The 4pπ level of NH⁷⁺ at R = 2 bohr

An electron in ℝ³ has H = −½Δ − 7/r_A − 1/r_B in atomic units, with A and B fixed 2 apart. In ξ = (r_A+r_B)/2 and η = (r_B−r_A)/2, 4pπ has axial angular momentum m = 1, 2 nodes in ξ and no node in η. We enclose the 4pπ eigenvalue E.

Bounds are rounded outwards (lower ones down, upper ones up). Gaps and percentages come from the printed numbers, unless stated otherwise.

At R = 0 the level is the 4p state of charge 8, at −2. At large R, 4pπ becomes A's n = 4 parabolic state with n₁ = 2, n₂ = 0, at −49/32.

With E = −(1/2)p², 2r_Ar_B(H−E) splits into
X = −∂(ξ²−1)∂ + 1/(ξ²−1) + p²(ξ²−1) − 16ξ on ξ > 1 and Y = −∂(1−η²)∂ + 1/(1−η²) + p²(1−η²) − 12η on |η| < 1.
Let α be X's third eigenvalue, and β Y's lowest. Both grow with p, and they cancel at the p of 4pπ. So any p and λ with α ≥ λ ≥ −β prove E ≥ −(1/2)p², and the reverse inequalities prove the reverse.

For a lower bound take p = 1.895 and λ = 0.8, and put ν = 16/2p = 1600/379 and x = 3.79(ξ−1). Expand in Laguerre functions, f = √x e^(−x/2) Σ cₖLₖ⁽¹⁾(x), whose squared norms go as the binomials C(k+1,1). X is the diagonal 7.58(k+1) − ν(ν−1) − 16, plus D†D with D = x d/dx + x/2 − 1221/379, minus 1.895/(x+7.58). D†D is a sum of squares that link neighbouring k. The last term is −1/4 plus more squares, since f²x/(x+7.58) is the minimum of (f−d)² + xd²/7.58 over a second series d with coefficients dₖ. Dropping the squares that reach k ≥ 4 can only lower X − 0.8. It leaves a diagonal tail ≥ 7.24 and this form, exact in the proof and rounded here:
−23.07c₀² − 30.98c₁² − 23.73c₂² − 1.322c₃² + (2.722c₀ + 2c₁)² + 2(1.722c₁ + 3c₂)² + 3(0.7216c₂ + 4c₃)² + 0.25(c₀ − d₀)² + 0.5(c₁ − d₁)² + 0.75(c₂ − d₂)² + (c₃ − d₃)² + 0.06596(d₀ − d₁)² + 0.1979(d₁ − d₂)² + 0.3958(d₂ − d₃)².
Gaussian elimination, here and below on the exact form, gives the pivots 0.316 (d₀), −15.6 (c₀), 0.750 (d₁), −19.0 (c₁), 1.29 (d₂), 1.67 (c₂), 1.24 (d₃), 2.62 (c₃). Each negative one counts an eigenvalue under λ, and with 2 negative pivots, α ≥ 0.8.

On series Σ (2l+1)uₗPₗ⁽¹⁾(η) of associated Legendre functions, Y + 0.8 has the form Σ C(l+1,2)[(2l+1)(l²+l−11.2)uₗ² + 12(l+2)(uₗ−uₗ₊₁)² + 3.591025(l+2)(l+3)(uₗ−uₗ₊₂)²/(2l+3)]. Dropping the squares that reach l ≥ 7 leaves a tail ≥ 44.8 and this symmetric 6×6 band matrix:
l | diagonal | to l+1 | to l+2 | pivot
1 | 17.02 | −36 | −8.618 | 17.0
2 | 132.8 | −144 | −30.78 | 56.6
3 | 618.0 | −360 | −71.82 | 149
4 | 2040 | −720 | −137.1 | 674
5 | 5154 | −1260 | – | 3819
6 | 9806 | – | – | 9227
With no negative pivot, β ≥ −0.8 and E ≥ −(1/2)(1.895)² ≥ −1.796.

For an upper bound keep every square, but set the coefficients with k ≥ 4 or l ≥ 7 to zero, which can only raise α and β. At p = 1.88, λ = 0.6 and ν = 200/47, X − 0.6 gives
−23.18c₀² − 31.32c₁² − 24.43c₂² − 2.490c₃² + (2.755c₀ + 2c₁)² + 2(1.755c₁ + 3c₂)² + 3(0.7553c₂ + 4c₃)² + 4(−0.2447c₃)² + 0.25(c₀ − d₀)² + 0.5(c₁ − d₁)² + 0.75(c₂ − d₂)² + (c₃ − d₃)² + 0.06649(d₀ − d₁)² + 0.1995(d₁ − d₂)² + 0.3989(d₂ − d₃)² + 0.6649d₃²,
with pivots 0.316 (d₀), −15.5 (c₀), 0.752 (d₁), −19.1 (c₁), 1.30 (d₂), 1.33 (c₂), 1.89 (d₃), −15.5 (c₃), so α < 0.6. Y + 0.6 gives Σ C(l+1,2)[(2l+1)(l²+l−11.4)uₗ² + 12(l+2)(uₗ−uₗ₊₁)² + 3.5344(l+2)(l+3)(uₗ−uₗ₊₂)²/(2l+3)], which is about −10 at (u₁, u₂, u₃, u₄, u₅, u₆) = (21, 9, 3, 1, 0, 0). So β < −0.6 and E < −1.767.

Keeping N Laguerre and L Legendre terms, and tuning p, gives these bounds on E. The spreads are the distances between the two bounds on α, and on β, at the true p.
N | L | α spread | β spread | lower | upper | gap/(−E) | time
0 | 0 | – | – | −3.60 | none | – | 5 ms
4 | 2 | 0.003 | 8 | −2.38 | −1.67 | 40% | 7 ms
4 | 4 | 0.003 | 0.5 | −1.819 | −1.782 | 2.1% | 7 ms
4 | 6 | 0.003 | 0.002 | −1.78520 | −1.78481 | 0.022% | 7 ms
5 | 8 | 0.0001 | 2×10⁻⁶ | −1.7849708 | −1.7849618 | 0.00050% | 8 ms
6 | 8 | 8×10⁻⁶ | 2×10⁻⁶ | −1.78496725 | −1.78496649 | 4.3×10⁻⁵% | 8 ms
8 | 10 | 8×10⁻⁸ | 7×10⁻¹⁰ | −1.7849668187 | −1.7849668123 | 3.6×10⁻⁷% | 9 ms
The first row, with no squares, solves 12p + 8/p − 64/p² = 26.25. With long cuts but one whole group of squares omitted, the bound is −2.37 without D†D (33% too low), −2.33 without 12(1−η) (31% too low), −1.96 without p²(1−η²) (9.8% too low) and −1.7911 without the differences of the dₖ (0.34% too low).

Uncertified, the eigenfunctions of X and Y for 4pπ have ⟨ξ⟩ = 2.335, ⟨ξ²⟩ = 7.013, ⟨η⟩ = 0.642 and ⟨η²⟩ = 0.470. So ⟨1/r_A⟩ = (2.335 + 0.642)/(7.013 − 0.470) = 0.455, ⟨1/r_B⟩ = (2.335 − 0.642)/(7.013 − 0.470) = 0.259. Their unrounded values give ⟨−½Δ⟩ = 1.66 and, by the virial theorem, dE/dR = 0.063.

Stretching NH⁷⁺ in 4pπ, cuts that reach a gap of 0.01% before rounding give:
R | p | N | L | E
1 | 0.97 | 5 | 5 | [−1.8699, −1.8697]
2 | 1.9 | 5 | 6 | [−1.7852, −1.7849]
3 | 2.8 | 4 | 8 | [−1.7346, −1.7345]
5 | 4.6 | 4 | 9 | [−1.6767, −1.6766]
8 | 7.2 | 4 | 11 | [−1.6330, −1.6328]
15 | 13 | 4 | 14 | [−1.5910, −1.5907]